Rotating before bounding: six Pauli strings on three qubits

Each site has a spin ½ with Pauli matrices X, Y, Z, and a string is a product of these. Enclose the lowest eigenvalue E₀ of
  (a) H = Z₁ − 2Z₃ − 2Z₁X₂ + Y₂Z₃ − Z₂Y₃ + 2Z₁Z₂Y₃
  (b) H = 3Z₁ + 4Z₃ − Z₁X₂ − 3Y₂Z₃ − Z₂Y₃ + 2Z₁Z₂Y₃
  (c) H = −3Z₁ + 3Z₃ − Z₁X₂ − 3Y₂Z₃ + Z₂Y₃ + Z₁Z₂Y₃

Bounds, including intermediate ones, are rounded outwards (lower ones down, upper ones up). Percentages come from the rounded numbers as printed.

(a) A sum Σ aP of mutually anticommuting strings squares to Σ a², so it is at least −√(Σ a²). Splitting the terms into such groups,
  −2Z₁X₂ + Y₂Z₃ ≥ −√(4 + 1) = −√5
  −2Z₃ + 2Z₁Z₂Y₃ ≥ −√(4 + 4) = −2√2
  Z₁ − Z₂Y₃ ≥ −2 (term by term)
and E₀ ≥ −2 − 2√2 − √5 ≥ −7.0645.

A unitary U = exp(iθG/2) keeps the spectrum but changes this bound, so G and θ can be chosen to improve it. A string P that anticommutes with G becomes U†PU = cP + i·sPG, where c = cos θ and s = sin θ. G = Z₁Z₂Z₃ with c = 0.96, s = 0.28 sends
  −2Z₁X₂ → −1.92Z₁X₂ − 0.56Y₂Z₃, Y₂Z₃ → 0.96Y₂Z₃ − 0.28Z₁X₂, −Z₂Y₃ → −0.96Z₂Y₃ + 0.28Z₁X₃, 2Z₁Z₂Y₃ → 1.92Z₁Z₂Y₃ − 0.56X₃
and gives H′ = Z₁ − 2Z₃ − 2.2Z₁X₂ + 0.4Y₂Z₃ − 0.96Z₂Y₃ + 0.28Z₁X₃ + 1.92Z₁Z₂Y₃ − 0.56X₃.

Grouping again,
  Z₁ ≥ −1
  −2.2Z₁X₂ + 1.92Z₁Z₂Y₃ ≥ −2.92
  −0.56X₃ − 2Z₃ − 0.96Z₂Y₃ ≥ −2.289
  0.28Z₁X₃ + 0.4Y₂Z₃ ≥ −0.489
so E₀ ≥ −6.698.

For an upper bound, use the original H and take the state (unnormalized, with Z = 1 on ↑):
  7|↓↑↑⟩ + (1 + 3i)|↓↑↓⟩ + (−6 − 4i)|↓↓↑⟩ + (−2 + 2i)|↓↓↓⟩ on sites 1, 2 and 3, with ⟨Z₁⟩ = −1, ⟨Z₃⟩ = 83/119, ⟨Z₁X₂⟩ = 76/119, ⟨Y₂Z₃⟩ = −72/119, ⟨Z₂Y₃⟩ = 82/119, ⟨Z₁Z₂Y₃⟩ = −82/119
This gives ⟨H⟩ = −1 − 2·(83/119) − 2·(76/119) − 72/119 − 82/119 + 2·(−82/119) = −755/119 ≤ −6.3445.

Hence −6.698 ≤ E₀ ≤ −6.3445, a gap of 5.6% of the trial energy's depth below the spectrum's mean (at 0). Numerically (uncertified) E₀ ≈ −6.3638, so the lower bound has 95% of the slack.

(b) Grouping the terms,
  −Z₁X₂ − 3Y₂Z₃ ≥ −√(1 + 9) = −√10
  4Z₃ + 2Z₁Z₂Y₃ ≥ −√(16 + 4) = −2√5
  3Z₁ − Z₂Y₃ ≥ −4 (term by term)
and E₀ ≥ −4 − 2√5 − √10 ≥ −11.6345.

G = Z₂X₃ with c = 0.96, s = −0.28 sends
  4Z₃ → 3.84Z₃ + 1.12Z₂Y₃, −Z₁X₂ → −0.96Z₁X₂ + 0.28Z₁Y₂X₃, −Z₂Y₃ → −0.96Z₂Y₃ + 0.28Z₃, 2Z₁Z₂Y₃ → 1.92Z₁Z₂Y₃ − 0.56Z₁Z₃
and gives H′ = 3Z₁ + 4.12Z₃ + 0.16Z₂Y₃ − 0.96Z₁X₂ + 0.28Z₁Y₂X₃ − 3Y₂Z₃ + 1.92Z₁Z₂Y₃ − 0.56Z₁Z₃.

Grouping again,
  3Z₁ ≥ −3
  −0.96Z₁X₂ + 0.28Z₁Y₂X₃ − 3Y₂Z₃ ≥ −3.163
  4.12Z₃ + 1.92Z₁Z₂Y₃ ≥ −4.546
  −0.56Z₁Z₃ + 0.16Z₂Y₃ ≥ −0.583
so E₀ ≥ −11.292.

For an upper bound, use the original H and take the state:
  −i|↓↑↑⟩ + 3|↓↑↓⟩ + |↓↓↑⟩ + (−1 − 3i)|↓↓↓⟩ on sites 1, 2 and 3, with ⟨Z₁⟩ = −1, ⟨Z₃⟩ = −17/21, ⟨Z₁X₂⟩ = 2/7, ⟨Y₂Z₃⟩ = 20/21, ⟨Z₂Y₃⟩ = 4/7, ⟨Z₁Z₂Y₃⟩ = −4/7
This gives ⟨H⟩ = 3·(−1) + 4·(−17/21) − 2/7 − 3·(20/21) − 4/7 + 2·(−4/7) = −233/21 ≤ −11.0952.

Hence −11.292 ≤ E₀ ≤ −11.0952, a gap of 1.8% of the trial energy's depth below the spectrum's mean (at 0). Numerically E₀ ≈ −11.1270, so the lower bound has 84% of the slack.

(c) Grouping the terms,
  −Z₁X₂ − 3Y₂Z₃ ≥ −√(1 + 9) = −√10
  3Z₃ + Z₂Y₃ ≥ −√(9 + 1) = −√10
  −3Z₁ + Z₁Z₂Y₃ ≥ −4 (term by term)
and E₀ ≥ −4 − 2√10 ≥ −10.3246.

G = Z₂X₃ with c = 0.96, s = 0.28 sends
  3Z₃ → 2.88Z₃ − 0.84Z₂Y₃, −Z₁X₂ → −0.96Z₁X₂ − 0.28Z₁Y₂X₃, Z₂Y₃ → 0.96Z₂Y₃ + 0.28Z₃, Z₁Z₂Y₃ → 0.96Z₁Z₂Y₃ + 0.28Z₁Z₃
and gives H′ = −3Z₁ + 3.16Z₃ + 0.12Z₂Y₃ − 0.96Z₁X₂ − 0.28Z₁Y₂X₃ − 3Y₂Z₃ + 0.96Z₁Z₂Y₃ + 0.28Z₁Z₃.

Grouping again,
  −3Z₁ ≥ −3
  −0.96Z₁X₂ − 0.28Z₁Y₂X₃ − 3Y₂Z₃ ≥ −3.163
  3.16Z₃ + 0.96Z₁Z₂Y₃ ≥ −3.303
  0.28Z₁Z₃ + 0.12Z₂Y₃ ≥ −0.305
so E₀ ≥ −9.771.

For an upper bound, use the original H and take the state:
  i|↑↑↑⟩ + 3|↑↑↓⟩ − |↑↓↑⟩ + (1 − 3i)|↑↓↓⟩ on sites 1, 2 and 3, with ⟨Z₁⟩ = 1, ⟨Z₃⟩ = −17/21, ⟨Z₁X₂⟩ = 2/7, ⟨Y₂Z₃⟩ = 20/21, ⟨Z₂Y₃⟩ = ⟨Z₁Z₂Y₃⟩ = −4/7
This gives ⟨H⟩ = −3 + 3·(−17/21) − 2/7 − 3·(20/21) − 4/7 − 4/7 = −68/7 ≤ −9.7142.

Hence −9.771 ≤ E₀ ≤ −9.7142, a gap of 0.58% of the trial energy's depth below the spectrum's mean (at 0). Numerically E₀ ≈ −9.7417, so the lower bound has 52% of the slack.